Anticommutators of three-fermion operators for the Hubbard model on a graph of five sites and eight bonds

The number of electrons is free. H is the hopping below for each spin, plus U(n↑ − ½)(n↓ − ½) on each site. Enclose the lowest eigenvalue E₀ for
  (a) the hopping (−c₁†c₂ − c₁†c₃ − 2c₂†c₃ − c₂†c₄ − c₂†c₅ − c₃†c₄ − c₃†c₅ − c₄†c₅ + h.c.), with U = 8
  (b) the hopping (−2c₁†c₂ − 2c₁†c₃ − 3c₂†c₃ − 2c₂†c₄ − 2c₂†c₅ − 2c₃†c₄ − 2c₃†c₅ − 3c₄†c₅ + h.c.), with U = 32, 32, 32, 8, 8 site by site
  (c) the hopping (−3c₁†c₂ − 3c₁†c₃ − 4c₂†c₃ − c₂†c₄ − c₂†c₅ − c₃†c₄ − c₃†c₅ − 3c₄†c₅ + h.c.), with U = 16, 8, 8, 8, 8 site by site
  (d) the hopping (−2c₁†c₂ − 2c₁†c₃ − 4c₂†c₃ − 2c₂†c₄ − 2c₂†c₅ − 2c₃†c₄ − 2c₃†c₅ − 3c₄†c₅ + h.c.), with U = 24

Bounds are rounded outwards (lower ones down, upper ones up). Percentages come from the rounded numbers as printed.

(a) For the annihilator χ of one site and spin, let ζ = 2n − 1 for the opposite spin there. Let η be (U/8)ζχ plus each neighbour's annihilator times a share of that bond's hopping. Then η†η + ηη† is the number r², the sum of the squared coefficients. With A = rχ + η and B = rχ − η, A†A + BB† = 2r(r + K), where K is the site's shares of the bonds plus half its interaction. So K ≥ −r. Take
  at c₁, η = ζc₁ − (1/2)c₂ − (1/2)c₃, r² = 1 + 1/4 + 1/4 = 3/2
  at c₂, η = ζc₂ − (1/2)c₁ − c₃ − (1/2)c₄ − (1/2)c₅, r² = 1 + 1/4 + 1 + 1/4 + 1/4 = 11/4
  at c₃, η = ζc₃ − (1/2)c₁ − c₂ − (1/2)c₄ − (1/2)c₅, r² = 1 + 1/4 + 1 + 1/4 + 1/4 = 11/4
  at c₄, η = ζc₄ − (1/2)c₂ − (1/2)c₃ − (1/2)c₅, r² = 1 + 1/4 + 1/4 + 1/4 = 7/4
  at c₅, η = ζc₅ − (1/2)c₂ − (1/2)c₃ − (1/2)c₄, r² = 1 + 1/4 + 1/4 + 1/4 = 7/4
Each bond's two shares add up to its hopping, so H is the sum of the K over sites and spins, and E₀ ≥ −2(√6/2 + √11/2 + √11/2 + √7/2 + √7/2) = −√6 − 2√7 − 2√11 ≥ −14.3743.

For an upper bound, use a product of dimers, between which hopping has mean 0. A dimer with hopping t and repulsions U and U′ has the ground-state energy −√(4t² + (U + U′)²/16), and a lone electron has −U/4. Take the dimers 2–3 and 4–5, and one electron on each remaining site. Then E₀ ≤ −√(16 + 16) − √(4 + 16) − 2 = −2 − 4√2 − 2√5 ≤ −12.1289.

Hence −14.3743 ≤ E₀ ≤ −12.1289, a gap of 105% of the trial energy's depth below the level of separate atoms (at −10). Numerically (uncertified) E₀ ≈ −12.6713, so the lower bound has 76% of the slack.

(b) Take
  at c₁, η = 4ζc₁ − c₂ − c₃, r² = 16 + 1 + 1 = 18
  at c₂, η = 4ζc₂ − c₁ − (3/2)c₃ − (3/2)c₄ − (3/2)c₅, r² = 16 + 1 + 9/4 + 9/4 + 9/4 = 95/4
  at c₃, η = 4ζc₃ − c₁ − (3/2)c₂ − (3/2)c₄ − (3/2)c₅, r² = 16 + 1 + 9/4 + 9/4 + 9/4 = 95/4
  at c₄, η = ζc₄ − (1/2)c₂ − (1/2)c₃ − (3/2)c₅, r² = 1 + 1/4 + 1/4 + 9/4 = 15/4
  at c₅, η = ζc₅ − (1/2)c₂ − (1/2)c₃ − (3/2)c₄, r² = 1 + 1/4 + 1/4 + 9/4 = 15/4
So E₀ ≥ −2(3√2 + √95/2 + √95/2 + √15/2 + √15/2) = −6√2 − 2√15 − 2√95 ≥ −35.7249.

Take the dimers 2–3 and 4–5, and one electron on each remaining site. Then E₀ ≤ −√(36 + 256) − √(36 + 16) − 8 = −8 − 2√13 − 2√73 ≤ −32.2991.

Hence −35.7249 ≤ E₀ ≤ −32.2991, a gap of 80% of the trial energy's depth below the level of separate atoms (at −28). Numerically E₀ ≈ −33.0291, so the lower bound has 79% of the slack.

(c) Take
  at c₁, η = 2ζc₁ − (3/2)c₂ − (3/2)c₃, r² = 4 + 9/4 + 9/4 = 17/2
  at c₂, η = ζc₂ − (3/2)c₁ − 2c₃ − (1/2)c₄ − (1/2)c₅, r² = 1 + 9/4 + 4 + 1/4 + 1/4 = 31/4
  at c₃, η = ζc₃ − (3/2)c₁ − 2c₂ − (1/2)c₄ − (1/2)c₅, r² = 1 + 9/4 + 4 + 1/4 + 1/4 = 31/4
  at c₄, η = ζc₄ − (1/2)c₂ − (1/2)c₃ − (3/2)c₅, r² = 1 + 1/4 + 1/4 + 9/4 = 15/4
  at c₅, η = ζc₅ − (1/2)c₂ − (1/2)c₃ − (3/2)c₄, r² = 1 + 1/4 + 1/4 + 9/4 = 15/4
So E₀ ≥ −2(√34/2 + √31/2 + √31/2 + √15/2 + √15/2) = −2√15 − 2√31 − √34 ≥ −24.7125.

Take the dimers 2–3 and 4–5, and one electron on each remaining site. Then E₀ ≤ −√(64 + 16) − √(36 + 16) − 4 = −4 − 4√5 − 2√13 ≤ −20.1553.

Hence −24.7125 ≤ E₀ ≤ −20.1553, a gap of 56% of the trial energy's depth below the level of separate atoms (at −12). Numerically E₀ ≈ −21.5124, so the lower bound has 70% of the slack.

(d) Take
  at c₁, η = 3ζc₁ − c₂ − c₃, r² = 9 + 1 + 1 = 11
  at c₂, η = 3ζc₂ − c₁ − 2c₃ − c₄ − c₅, r² = 9 + 1 + 4 + 1 + 1 = 16
  at c₃, η = 3ζc₃ − c₁ − 2c₂ − c₄ − c₅, r² = 9 + 1 + 4 + 1 + 1 = 16
  at c₄, η = 3ζc₄ − c₂ − c₃ − (3/2)c₅, r² = 9 + 1 + 1 + 9/4 = 53/4
  at c₅, η = 3ζc₅ − c₂ − c₃ − (3/2)c₄, r² = 9 + 1 + 1 + 9/4 = 53/4
So E₀ ≥ −2(√11 + 4 + 4 + √53/2 + √53/2) = −16 − 2√11 − 2√53 ≥ −37.1935.

Take the dimers 2–3 and 4–5, and one electron on each remaining site. Then E₀ ≤ −√(64 + 144) − √(36 + 144) − 6 = −6 − 6√5 − 4√13 ≤ −33.8386.

Hence −37.1935 ≤ E₀ ≤ −33.8386, a gap of 87% of the trial energy's depth below the level of separate atoms (at −30). Numerically E₀ ≈ −34.6147, so the lower bound has 77% of the slack.